Interstitial ordering on the ABC-stacked triangular lattice, with V₁, V₂ and W

The infinite ABC-stacked triangular lattice consists of the integer points (x, y, z) with x − y ≡ z mod 3, with metric R² = x² + xy + y² + 4z². Each site has an occupation n = 0 or 1, and H = Σ V nᵢnⱼ + Σ W nᵢnⱼnₖ, counting each pair once, with couplings labelled by symmetry class. The particles model guest atoms in the galleries of a layered oxide, ignoring any lower symmetry of the host. W acts on every image of the equilateral triangle (2,−1,0), (0,0,0), (1,1,0) (2 per site).

class | R² | example | pairs per site
1 | 3 | (0,0,0) to (1,1,0) | 3
2 | 5 | (0,0,0) to (1,0,1) | 3

Bound the least energy per site E₀ at each filling θ from 0 to 1, for (V₁, V₂, W) = (6, 5, 2), (4, 2, −1), (4, 3, −1), (4, 3, −2) and (3, 3, −1).

With spatial averages θ = ⟨n⟩, P = ⟨nᵢnⱼ⟩ and T = ⟨nᵢnⱼnₖ⟩, the energy per site is E = 3V₁P₁ + 3V₂P₂ + 2WT. An inequality that holds in every state of a small cluster can be averaged over all the cluster's symmetry images. That makes it a linear constraint on these moments in any configuration, periodic or not. Below, a, b, c, … are the values on a cluster's sites, in order, and brackets give the classes of their pairs. Coexisting domains of two structures attain the chord between their points (θ, E). Kanamori's method proves a chord to be E₀ by writing E minus the chord as a sum of nonnegative terms.

For (6, 5, 2), E = 18P₁ + 15P₂ + 4T. A search of periodic cells suggests these structures, with moments (θ, P₁, P₂, T):
I: the empty lattice; (0, 0, 0, 0); E = 0
II: particles only at (0,0,0), with periods (2,0,−1), (2,−2,1), (0,2,1) (4-site cell); (1/4, 0, 0, 0); E = 0
III: particles only where y ≡ 0 mod 3 (3-site cell); (1/3, 0, 1/9, 0); E = 5/3
IV: particles only where y ≡ 0 mod 2 (2-site cell); (1/2, 1/6, 1/6, 0); E = 11/2
V: vacancies only where y ≡ 0 mod 3 (3-site cell); (2/3, 1/3, 4/9, 0); E = 38/3
VI: vacancies only at (0,0,0), with periods (2,0,−1), (2,−2,1), (0,2,1) (4-site cell); (3/4, 1/2, 1/2, 1/4); E = 35/2
VII: the full lattice; (1, 1, 1, 1); E = 37

Chord I–II is exact, as E = 18P₁ + 15P₂ + 4T ≥ 0.
On the tetrahedron a (2,−1,0), b (0,0,0), c (1,1,0), d (1,0,1) [ab, ac, bc in class 1; ad, bd, cd in 2], the integer N = a+b+c+d has ⟨N⟩ = 4θ and ⟨N²⟩ = 4θ + 6P₁ + 6P₂, so (N−1)(N−2) ≥ 0 gives L₁ = 1 − 4θ + 3P₁ + 3P₂ ≥ 0.
Chord II–III is exact, as E − (20θ − 5) = 5L₁ + 3P₁ + 4T ≥ 0.
On the equilateral triangle a (2,−1,0), b (0,0,0), c (1,1,0) [all pairs in class 1], (a+b+c−1)(a+b+c−2) ≥ 0 gives L₂ = 1 − 3θ + 3P₁ ≥ 0.
Chord III–IV is exact, as E − (23θ − 6) = 5L₁ + L₂ + 4T ≥ 0.
On the sites of L₁, N = a+b+c+d has ⟨N⟩ = 4θ and ⟨N²⟩ = 4θ + 6P₁ + 6P₂, so (N−2)(N−3) ≥ 0 gives L₃ = 3 − 8θ + 3P₁ + 3P₂ ≥ 0.
Chord IV–V is exact, as E − (43θ − 16) = L₂ + 5L₃ + 4T ≥ 0.
On (0,0,0), (1,1,0) [in class 1], L₄ = ⟨(1−a)(1−b)⟩ = 1 − 2θ + P₁ ≥ 0.
On (2,−1,0), (0,0,0), (1,1,0) [all pairs in class 1; abc in T], ⟨a(1−b)(1−c) + b(1−a)(1−c) + c(1−a)(1−b)⟩ = 3θ − 6P₁ + 3T, so L₅ = θ − 2P₁ + T ≥ 0.
Chord V–VI is exact, as E − (58θ − 26) = 5L₃ + 11L₄ + 4L₅ ≥ 0.
On (0,0,0), (1,0,1) [in class 2], L₆ = ⟨(1−a)(1−b)⟩ = 1 − 2θ + P₂ ≥ 0.
Chord VI–VII is exact, as E − (78θ − 41) = 26L₄ + 4L₅ + 15L₆ ≥ 0.

So at chemical potential μ the ground state has θ = 1/4 for 0 < μ < 20, θ = 1/3 for 20 < μ < 23, θ = 1/2 for 23 < μ < 43, θ = 2/3 for 43 < μ < 58 and θ = 3/4 for 58 < μ < 78. A linear program at fixed θ also bounds E₀, starting from the range that the one-site moment leaves each term alone (Fréchet's inequalities). The table gives its bound at the θ of II, III, IV, V and VI as larger clusters are admitted, and the worst gap there, relative to the 13/4 by which IV beats a random arrangement with the same θ, which has E = 35/4.

θ | 1/4 | 1/3 | 1/2 | 2/3 | 3/4 | gap
each term alone (Fréchet) | 0 | 0 | 0 | 11 | 35/2 | 169%
plus L on ≤ 3 sites | 0 | 0 | 3 | 11 | 35/2 | 77%
plus L on ≤ 4 sites | 0 | 5/3 | 11/2 | 38/3 | 35/2 | 0

For (4, 2, −1), E = 12P₁ + 6P₂ − 2T. The candidates are:
I: θ = 0, E = 0
II: θ = 1/4, E = 0
III: θ = 1/3, E = 2/3
IV: θ = 1/2, E = 3
VI: θ = 3/4, E = 17/2
VII: θ = 1, E = 16

On the sites of L₅, ⟨ab(1−c) + ac(1−b) + bc(1−a)⟩ = 3P₁ − 3T, so L₇ = P₁ − T ≥ 0.
Chord I–II is exact, as E = 2L₇ + 10P₁ + 6P₂ ≥ 0.
Chord II–III is exact, as E − (8θ − 2) = 2L₁ + 2L₇ + 4P₁ ≥ 0.
On the sites of L₅, L₈ = ⟨(1−a)(1−b)(1−c)⟩ = 1 − 3θ + 3P₁ − T ≥ 0.
Chord III–IV is exact, as E − (14θ − 4) = 2L₁ + 2L₈ ≥ 0.
Chord IV–VI is exact, as E − (22θ − 8) = 2L₃ + 2L₈ ≥ 0.
Chord VI–VII is exact, as E − (30θ − 14) = 6L₄ + 6L₆ + 2L₈ ≥ 0.
So θ = 1/4 for 0 < μ < 8, θ = 1/3 for 8 < μ < 14, θ = 1/2 for 14 < μ < 22 and θ = 3/4 for 22 < μ < 30. At θ = 1/3 the linear program's bound, with Fréchet's inequalities always kept, drops from 2/3 to 0 without L₁. No other single L matters there.

For (4, 3, −1), E = 12P₁ + 9P₂ − 2T. The candidates are:
I: θ = 0, E = 0
II: θ = 1/4, E = 0
III: θ = 1/3, E = 1
IV: θ = 1/2, E = 7/2
VIII: vacancies only where 4x + 2y − z ≡ 0 mod 9 (3-site cell); (2/3, 4/9, 1/3, 1/3); E = 23/3
VI: θ = 3/4, E = 10
VII: θ = 1, E = 19

Chord I–II is exact, as E = 2L₇ + 10P₁ + 9P₂ ≥ 0.
Chord II–III is exact, as E − (12θ − 3) = 3L₁ + 2L₇ + P₁ ≥ 0.
On the tetrahedron a (2,−1,0), b (0,0,0), c (1,1,0), d (1,0,1) [ab, ac, bc in 1; ad, bd, cd in 2; abc in T], L₉ = ⟨acd + abd + bcd(1−a) + (1−a)(1−b)(1−c)(1−d)⟩ = 1 − 4θ + 3P₁ + 3P₂ − T ≥ 0.
Chord III–IV is exact, as E − (15θ − 4) = 2L₁ + L₈ + L₉ ≥ 0.
On the octahedron a (0,0,0), b (1,1,0), c (−1,2,0), d (1,0,1), e (−1,1,1), f (0,2,1), add these lines, whose means follow the arrows:
  −2(a + b + c + d + e + f) → −12θ
  ab + ac + bc + de + df + ef → 6P₁
  ad + ae + bd + bf + ce + cf → 6P₂
  −(abc + def) → −2T
Over 2⁶ states the least sum is −4, so L₁₀ = 2 − 6θ + 3P₁ + 3P₂ − T ≥ 0.
Chord IV–VIII is exact, as E − (25θ − 9) = 2L₃ + L₈ + L₁₀ ≥ 0.
Chord VIII–VI is exact, as E − (28θ − 11) = 2L₃ + 3L₆ + 2L₈ ≥ 0.
Chord VI–VII is exact, as E − (36θ − 17) = 6L₄ + 9L₆ + 2L₈ ≥ 0.
So θ = 1/4 for 0 < μ < 12, θ = 1/3 for 12 < μ < 15, θ = 1/2 for 15 < μ < 25, θ = 2/3 for 25 < μ < 28 and θ = 3/4 for 28 < μ < 36.

For (4, 3, −2), E = 12P₁ + 9P₂ − 4T. The candidates are:
I: θ = 0, E = 0
II: θ = 1/4, E = 0
III: θ = 1/3, E = 1
IV: θ = 1/2, E = 7/2
VIII: θ = 2/3, E = 7
VII: θ = 1, E = 17

Chord I–II is exact, as E = 4L₇ + 8P₁ + 9P₂ ≥ 0.
Chord II–III is exact, as E − (12θ − 3) = 2L₁ + 3L₇ + L₉ ≥ 0.
Chord III–IV is exact, as E − (15θ − 4) = L₈ + 3L₉ ≥ 0.
Chord IV–VIII is exact, as E − (21θ − 7) = L₈ + 3L₁₀ ≥ 0.
Chord VIII–VII is exact, as E − (30θ − 13) = 9L₆ + 4L₈ ≥ 0.
So θ = 1/4 for 0 < μ < 12, θ = 1/3 for 12 < μ < 15, θ = 1/2 for 15 < μ < 21 and θ = 2/3 for 21 < μ < 30. At θ = 1/4 the linear program's bound drops from 0 to −1/4 without L₇. No other single L matters there.

For (3, 3, −1), E = 9P₁ + 9P₂ − 2T. The candidates are:
I: θ = 0, E = 0
II: θ = 1/4, E = 0
IV: θ = 1/2, E = 3
VIII: θ = 2/3, E = 19/3
VI: θ = 3/4, E = 17/2
VII: θ = 1, E = 16

Chord I–II is exact, as E = 2L₇ + 7P₁ + 9P₂ ≥ 0.
Chord II–IV is exact, as E − (12θ − 3) = L₁ + 2L₉ ≥ 0.
Chord IV–VIII is exact, as E − (20θ − 7) = L₃ + 2L₁₀ ≥ 0.
Chord VIII–VI is exact, as E − (26θ − 11) = L₃ + 6L₆ + 2L₈ ≥ 0.
Chord VI–VII is exact, as E − (30θ − 14) = 3L₄ + 9L₆ + 2L₈ ≥ 0.
So θ = 1/4 for 0 < μ < 12, θ = 1/2 for 12 < μ < 20, θ = 2/3 for 20 < μ < 26 and θ = 3/4 for 26 < μ < 30.

The searches whose results were kept took 1 s.